Sturmian bounds for H₁₀⁹⁺ as a piece of the honeycomb lattice

Nuclei 1–10, each of charge 1, are fixed in the xy plane at (0,1), (0,3), (1,0), (1,2), (1,4), (3,0), (3,2), (3,4), (4,1) and (4,3), with x in units of 0.5 and y in units of 0.5√3. An electron in ℝ³, at distances r₁, …, r₁₀ from them, has H = −½Δ − 1/r₁ − … − 1/r₁₀ in atomic units. We enclose its ground energy E.

Bounds are rounded outwards (lower ones down, upper ones up), and the ratios Mv/v up for E's lower bound and down for its upper one. Gaps and percentages of −E come from the printed bounds.

The point group D₂h makes the sites within {1,2,9,10}, {3,5,6,8} and {4,7} equivalent. The table gives the distances Rᵢⱼ, the potential of the other charges Zⱼ, and ⟨H⟩ (rounded up) in each nucleus's own 1s orbital. Distances, overlaps and matrices are shown rounded, but used unrounded.
site | to 1,2,9,10 | to 3,5,6,8 | to 4,7 | Σ Zⱼ/Rᵢⱼ | 1s energy
1 | 1.73, 2, 2.65 | 1, 1.73, 2.65, 3 | 1, 1.73 | 5.32 | −5.08
3 | 1, 1.73, 2.65, 3 | 1, 3.46, 3.61 | 1.73, 2 | 4.93 | −4.75
4 | 1 (×2), 1.73 (×2) | 1.73 (×2), 2 (×2) | 1 | 6.31 | −5.74
Site 4 gives E ≤ −5.74, and merging all 10 units of charge gives E ≥ −50.

In the inner product of −½Δ + k²/2, k/rᵢ = Σₙ Pᵢₙ/n, where Pᵢₙ projects on the n² Sturmians of shell n about site i (hydrogen orbitals, all with exponent k). So H ≥ −k²/2 exactly when K = Σ ZᵢPᵢₙ/n is at most k (Birman–Schwinger). Past shell N, replacing 1/n by 1/(N+1) raises K and gives a lower bound on E, while replacing it by 0 gives an upper bound. As Σₙ Pᵢₙ = 1, either leaves a finite matrix.

For N = 1, K ≤ 5 + ½Σ ZᵢPᵢ₁, and that sum's nonzero eigenvalues are those of Mᵢⱼ = S(Rᵢⱼ)Zⱼ, with the overlap S(R) = (1+kR)e^(−kR). For a positive v, the top one lies between the least and greatest (Mv)ᵢ/vᵢ (Collatz–Wielandt). At k = 5.6, S(1) = 0.024, S(1.73) = 0.00066 and the rest are under 0.0005. Here are M, with its columns summed over equivalent sites, and a v:
M | 1,2,9,10 | 3,5,6,8 | 4,7 | v | Mv/v
1 | 1.001 | 0.025 | 0.025 | 1 | 1.051
3 | 0.025 | 1.024 | 0.001 | 1 | 1.051
4 | 0.050 | 0.002 | 1.024 | 1 | 1.077
So K ≤ 5 + 1.077/2 ≤ 5.6, and E ≥ −15.68.
For the upper bound, K ≥ Σ ZᵢPᵢ₁. At k = 2.2, S(1) = 0.355, S(1.73) = 0.106, S(2) = 0.066, S(2.65) = 0.020, S(3) = 0.010, S(3.46) = 0.0042 and S(3.61) = 0.0032. Here are M, with its columns summed over equivalent sites, and a v:
M | 1,2,9,10 | 3,5,6,8 | 4,7 | v | Mv/v
1 | 1.193 | 0.492 | 0.461 | 5 | 2.231
3 | 0.492 | 1.362 | 0.173 | 4 | 2.278
4 | 0.922 | 0.346 | 1.355 | 7 | 2.210
So K reaches 2.210 ≥ 2.2, and E ≤ −2.42.

More shells, with k tuned, give these bounds in interval arithmetic. Only functions invariant under D₂h are needed, as the ground state is positive.
N | functions | tail 10/(N+1) | lower | upper | gap/(−E) | time
1 | 3 | 5 | −15.3 | −2.4 | 192% | 20 ms
2 | 11 | 10/3 | −8.84 | −3.88 | 74% | 20 ms
3 | 27 | 5/2 | −7.25 | −5.10 | 32% | 10 ms
4 | 53 | 2 | −6.86 | −5.96 | 13% | 20 ms
6 | 146 | 10/7 | −6.737 | −6.637 | 1.5% | 40 ms
8 | 310 | 10/9 | −6.723 | −6.697 | 0.39% | 70 ms
12 | 931 | 10/13 | −6.7170 | −6.7102 | 0.10% | 0.7 s
15 | 1732 | 5/8 | −6.7159 | −6.7123 | 0.054% | 2.7 s
From N = 8 to 15 the gap falls like N^−3.1. The upper bound passes site 4's −5.74 by N = 4. An uncertified Ritz calculation in 466 Gaussians gives −6.7144.

A cut only misprices the weight beyond it. Here, uncertified, are the N = 15 trial state's weights ⟨Pᵢₙ⟩ in percent, the Gaussians' ⟨1/rᵢ⟩ = −∂E/∂Zᵢ, and the same derivative of the N = 2 lower bound.
site | n=1 | 2 | 3 | 4 | 5 | 6 | n>6 | ⟨1/rᵢ⟩ | at N=2
1 | 6.3 | 18.3 | 30.3 | 27.2 | 12.4 | 3.2 | 2.3 | 0.774 | 1.43
3 | 2.0 | 7.7 | 18.7 | 27.8 | 24.9 | 12.4 | 6.5 | 0.584 | 1.32
4 | 29.4 | 37.2 | 23.5 | 7.7 | 1.3 | 0.3 | 0.6 | 1.26 | 1.85
So ⟨−½Δ⟩ ≈ −6.714 + 4×0.774 + 4×0.584 + 2×1.26 ≈ 1.2. Cutting only some sites from 8 shells to 2 drops the lower bound from −6.723 to −7.686 for {3,5,6,8} (14% of −E), −7.241 for {1,2,9,10} (7.7%) and −6.777 for {4,7} (0.80%).

Taking one nucleus away, with the others fixed, releases its repulsion less the rise in E:
removed | N | new E | repulsion lost | net energy released
1 | 8 | [−6.042, −6.017] | [5.3213, 5.3214] | [4.622, 4.652]
3 | 8 | [−6.187, −6.165] | [4.9320, 4.9321] | [4.381, 4.407]
4 | 10 | [−5.670, −5.656] | [6.3094, 6.3095] | [5.249, 5.268]
Losing nucleus 4 provably releases most among these.